Is there a complete gap above band 2 of a rectangular lattice with plane group pg?

An atom in the infinite continuum has H = −∇² + V with

V = −1.5 cos x + 2.5 sin x sin y + 2 cos x sin 2y.

The coordinates are the phases bᵢ·r of the cell's reciprocal basis, so ∇² = ∂x² + 0.75∂y², with energies in units of ħ²b₁²/2m. Reciprocal vectors G = (h, j) have integer entries, and |G|² = h² + 0.75j². Bound Δ = min E₃(k) − max E₂(k), over the whole Brillouin zone of the primitive cell.

Bounds are rounded outwards (lower ones down, upper ones up), and squared distances are rounded up. Percentages and bounds on Δ come from the printed numbers, unless marked “before rounding” or “by slope”.

Term by term V ≥ −(1.5×1 + 2.5×1 + 2×1) = −6, and subdividing the cell proves V ≥ v = −3.97. Treated as separate oscillators (uncertified), the wells give Δ ≈ 2.5.

well at (in units of π) | per primitive cell | V | curvatures κ | quanta √(2κ) | lowest level
(0.16, 1.71) | 2 | −3.97 | 3.08, 6.70 | 2.48, 3.66 | −0.90

Symmetry and time reversal leave 1/4 of the zone, a quadrilateral with corners Γ = (0, 0), Y = (0, 1/2), X = (1/2, 0) and S = (1/2, 1/2), where |k|² ≤ 7/16. Plane waves up to a cutoff give upper bounds. On the rest H(k) ≥ d(G) = (|G| − |k|max)² − 3.97. If every d exceeds 0.2, subtracting Σ V|G⟩⟨G|V/(d − 0.2) over them (Schur) gives a lower matrix, whose levels below 0.2 are lower bounds at every k. Where a coarse search puts the edges, the two matrices give:

G² up to | waves | least d | E₂ at Γ | E₃ at X
3 | 11 | (√4 − 0.661)² − 3.97 ≈ −2.2 | ≤ −0.94, no lower bound | ≤ 0.16, no lower bound
6.75 | 23 | (√7 − 0.661)² − 3.97 ≈ −0.03 | ≤ −1.16, no lower bound | ≤ −0.13, no lower bound
13 | 51 | (√15.75 − 0.661)² − 3.97 ≈ 7.0 | [−1.2758, −1.2714] | [−0.2072, −0.2026]
27 | 95 | (√27.75 − 0.661)² − 3.97 ≈ 17.3 | [−1.27329, −1.27325] | [−0.20498, −0.20494]

With 95 waves, the symmetry points and corners show that Δ ≤ −0.2 + 1.28 = 1.08:

k | levels for V = 0 | lower bands, roughly | E₂ | E₃
Γ | 0, 3/4 (×2) | −1.5 | [−1.28, −1.27] | [−0.20, −0.19]
Y | 3/16 (×2), 19/16 (×4) | −1.4 | [−1.39, −1.38] | [0.05, 0.06]
X | 1/4 (×2), 1 (×4) | −1.5 | [−1.28, −1.27] | [−0.21, −0.20]
S | 7/16 (×4) | −1.4 | [−1.39, −1.38] | [0.02, 0.03]

In between, use that H(k) − |k|² is affine in k. Cut the domain into six cells and freeze the two lowest states of each centre. Their top Ritz value is at least E₂ and convex in k, so the corners prove E₂ ≤ −1.19:

corners | top Ritz value there
Γ, (0, 1/4), (1/4, 1/4) | −1.22, −1.29, −1.27
Γ, X, (1/4, 1/4) | −1.19, −1.20, −1.27
(0, 1/4), Y, (1/4, 1/4) | −1.29, −1.35, −1.27
(1/4, 1/4), Y, S | −1.28, −1.31, −1.31
(1/4, 1/4), X, (1/2, 1/4) | −1.27, −1.23, −1.29
(1/4, 1/4), (1/2, 1/4), S | −1.27, −1.29, −1.35

For E₃, cut the domain afresh, and in each cell add to the lower matrix a large multiple of the projector on the centre's two lowest states. That has rank two, so the least eigenvalue μ is still at most E₃. For any point c, μ − |k − c|² is concave in k, so its least value at the corners bounds the whole cell. With rounded entries this gives E₃ ≥ −0.26:

corners | μ there | c | squared distance to c | least difference
Γ, Y, (1/4, 1/4) | −0.25, 0.01, −0.15 | (0.01, 0.01) | 0.01, 0.19, 0.11 | −0.26
Γ, (1/4, 0), (1/4, 1/4) | −0.21, −0.21, −0.16 | (0.12, 0) | 0.02, 0.02, 0.07 | −0.23
(1/4, 0), X, (1/4, 1/4) | −0.21, −0.23, −0.16 | (0.42, 0) | 0.03, 0.01, 0.08 | −0.24
(1/4, 1/4), Y, S | −0.15, 0.00, −0.03 | (1/4, 1/4) | 0, 0.11, 0.11 | −0.15
(1/4, 1/4), X, (1/2, 1/4) | −0.15, −0.24, −0.15 | (0.48, 0.02) | 0.10, 0.01, 0.05 | −0.25
(1/4, 1/4), (1/2, 1/4), S | −0.15, −0.15, −0.01 | (0.38, 0.25) | 0.02, 0.02, 0.07 | −0.17

Conversely, E₂ ≥ −1.273286 at Γ and E₃ ≤ −0.204948 at X, so Δ ≤ 1.068338. The slack is the distance to that, as a share of its size. Now bisect the worst cell repeatedly, each half keeping its parent's bound if that is better. Here the corner values and distances aren't rounded. For comparison, the last column uses only that √(E + 3.97) has slope at most 1 in k, with at least as many cells.

cells | max E₂ ≤ | min E₃ ≥ | Δ ≥ | slack | time | Δ ≥, by slope
2 + 2 | −1.11 | −0.32 | 0.79 | 26% | 21 ms | −1.49
6 + 6 | −1.19 | −0.25 | 0.94 | 12% | 88 ms | −0.49
24 + 24 | −1.2672 | −0.2069 | 1.0603 | 0.75% | 0.4 s | 0.28
100 + 100 | −1.273234 | −0.204980 | 1.068254 | 0.0079% | 2.0 s | 0.75

So 1.068254 ≤ Δ ≤ 1.068338, and the gap is complete. Before rounding, the cutoff's uncertainty in the two levels behind the upper bound makes up 74% of this interval. Discarding the cells whose bounds rule them out puts the maximum within 0.08 of Γ and the minimum within 0.049 of X, up to symmetry, so the gap is indirect. The oscillator estimate is about 2.3 times the gap.

The same proof at other depths gives:

V scaled by | max E₂ | min E₃ | Δ
0.25 | [0.44, 0.45] | [0.54, 0.55] | [0.09, 0.11]
0.5 | [−0.07, −0.06] | [0.41, 0.42] | [0.47, 0.49]
0.75 | [−0.65, −0.64] | [0.12, 0.13] | [0.76, 0.78]
1 | [−1.273286, −1.273234] | [−0.204980, −0.204948] | [1.068254, 1.068338]